Free energy of polydisperse hard rods on the square lattice

Each edge of the infinite square lattice is empty (0) or carries a bond (1). A vertex has Boltzmann weight 1 with no bond or two bonds in line; 3 with one bond; and is otherwise forbidden. Bound κ = lim Z^(1/N), where Z sums these weights on a rectangle of N vertices, with the outgoing edges free. The free energy per vertex is −kT ln κ.

Bounds are rounded outwards (lower ones down, upper ones up). Gaps and percentages come from the printed numbers.

Let λₙ and μₙ be the growth factors of Z per row on an open strip and on a cylinder, with rows of n vertices. Building Z column by column instead uses a matrix S that is symmetric, because the weights are mirror symmetric. Rayleigh's principle for S, with half of a strip as trial vector, gives κ^(n−m) ≥ λₙ/λₘ for even m < n, and tr Sⁿ gives κⁿ ≤ μₙ for even n (Calkin–Wilf).

Each growth factor is the top eigenvalue of a transfer matrix T, in which a row stands for the n edges that lead to the next. Rows equivalent under spatial symmetry form one class. Entry (i, j) sums the weights of all rows of class j that can follow one of class i. Rows that are forbidden, or that nothing can follow, are left out.

With no vertices a row is one free edge, so λ₀ = 2.
Strip of 1, on 0, 1: T = [8 3; 3 1], so λ₁ = (9 + √85)/2 ≈ 9.1098.
Strip of 2, on 00, 01, 11: T = [32 24 9; 12 13 3; 9 6 1] has the characteristic factor x³ − 46x² + 74x + 205, so λ₂ ≈ 44.222.
Cylinder of 2, joined both ways round, on 00, 01, 11: T = [20 6 9; 3 10 3; 9 6 1] has the characteristic factor x³ − 31x² + 113x + 664, so μ₂ ≈ 25.564.
Strip of 3, on 000, 001, 010, 011, 101, 111: T = [128 96 48 72 9 27; 48 25 36 39 3 9; 48 72 16 24 27 9; 36 39 12 13 9 3; 9 6 27 18 1 3; 27 18 9 6 3 1] maps (59, 24, 26, 17, 8, 11) to (12697, 5154, 5699, 3698, 1724, 2396), so 5154/24 ≤ λ₃ ≤ 5699/26. Numerically, λ₃ ≈ 215.85.
Cylinder of 3, on 000, 001, 011, 111: T = [56 90 27 27; 30 28 33 9; 9 33 19 3; 27 27 9 1] maps (19, 9, 5, 7) to (2198, 1050, 584, 808), so 808/7 ≤ μ₃ ≤ 584/5. Numerically, μ₃ ≈ 116.11.
Strip of 4, on 0000, 0001, 0010, 0011, 0101, 0110, 0111, 1001, 1011, 1111: T = [512 384 384 288 72 144 216 90 54 81; 192 154 180 75 39 108 117 30 18 27; 192 180 208 156 120 48 72 27 90 27; 144 75 156 97 45 36 39 9 30 9; 36 39 120 45 85 36 39 9 30 9; 144 216 96 72 72 16 24 81 54 9; 108 117 72 39 39 12 13 27 18 3; 90 60 54 18 18 81 54 10 6 9; 27 18 90 30 30 27 18 3 10 3; 81 54 54 18 18 9 6 9 6 1] maps (52, 21, 23, 15, 8, 17, 11, 9, 5, 7) to (54887, 22467, 24338, 15801, 8141, 17486, 11327, 9750, 5297, 7339), so 8141/8 ≤ λ₄ ≤ 9750/9. Numerically, λ₄ ≈ 1055.3.
Cylinder of 4, on 0000, 0001, 0011, 0101, 0111, 1111: T = [272 336 360 18 108 81; 84 217 114 30 108 27; 90 114 109 18 60 9; 9 60 36 82 60 9; 27 108 60 30 28 3; 81 108 36 18 12 1] maps (32, 14, 11, 4, 6, 8) to (18736, 7964, 6179, 2284, 3348, 4652), so 3348/6 ≤ μ₄ ≤ 18736/32. Numerically, μ₄ ≈ 574.16.

Each eigenvalue lies between a Rayleigh quotient and the largest ratio (Tv)ᵢ/vᵢ of a positive vector (Collatz–Wielandt), and what follows uses those enclosures unrounded, or the exact values. The table skips some odd n, takes the best m, and gives the least gap so far in ln κ over the estimated entropy, Δ ≈ 0.697 per vertex.
n | m | κ ≥ | κ ≤ | gap/Δ | time
1 | 0 | 4.5548 | – | – | <0.01 s
2 | 0 | 4.7022 | 5.0561 | 10% | <0.01 s
3 | 2 | 4.8810 | – | 5.1% | <0.01 s
4 | 2 | 4.8849 | 4.8951 | 0.30% | <0.01 s
5 | 4 | 4.8901 | – | 0.15% | <0.01 s
6 | 4 | 4.89031 | 4.89074 | 0.013% | <0.01 s
8 | 6 | 4.890490 | 4.890513 | 0.00067% | <0.01 s
10 | 8 | 4.8904962 | 4.8904977 | 4.4×10⁻⁵% | 0.01 s
12 | 10 | 4.89049641 | 4.89049654 | 3.8×10⁻⁶% | 0.02 s
14 | 12 | 4.8904964238 | 4.8904964335 | 2.8×10⁻⁷% | 0.1 s

Parity matters here: μ₃^(1/3) = 4.879 is below κ. In ln κ, the row n = 4 lies 0.16% of Δ below the best lower bound and 0.13% above the best upper one, whereas the naive λ₄^(1/4) = 5.700 lies 22% above the upper.

Altogether 1.5872938164 ≤ ln κ ≤ 1.5872938185. Averaging each vertex weight independently, like Pauling, gives κ ≈ 4 × 15/16 = 3.7500, whose logarithm lies 38% of Δ below the lower bound.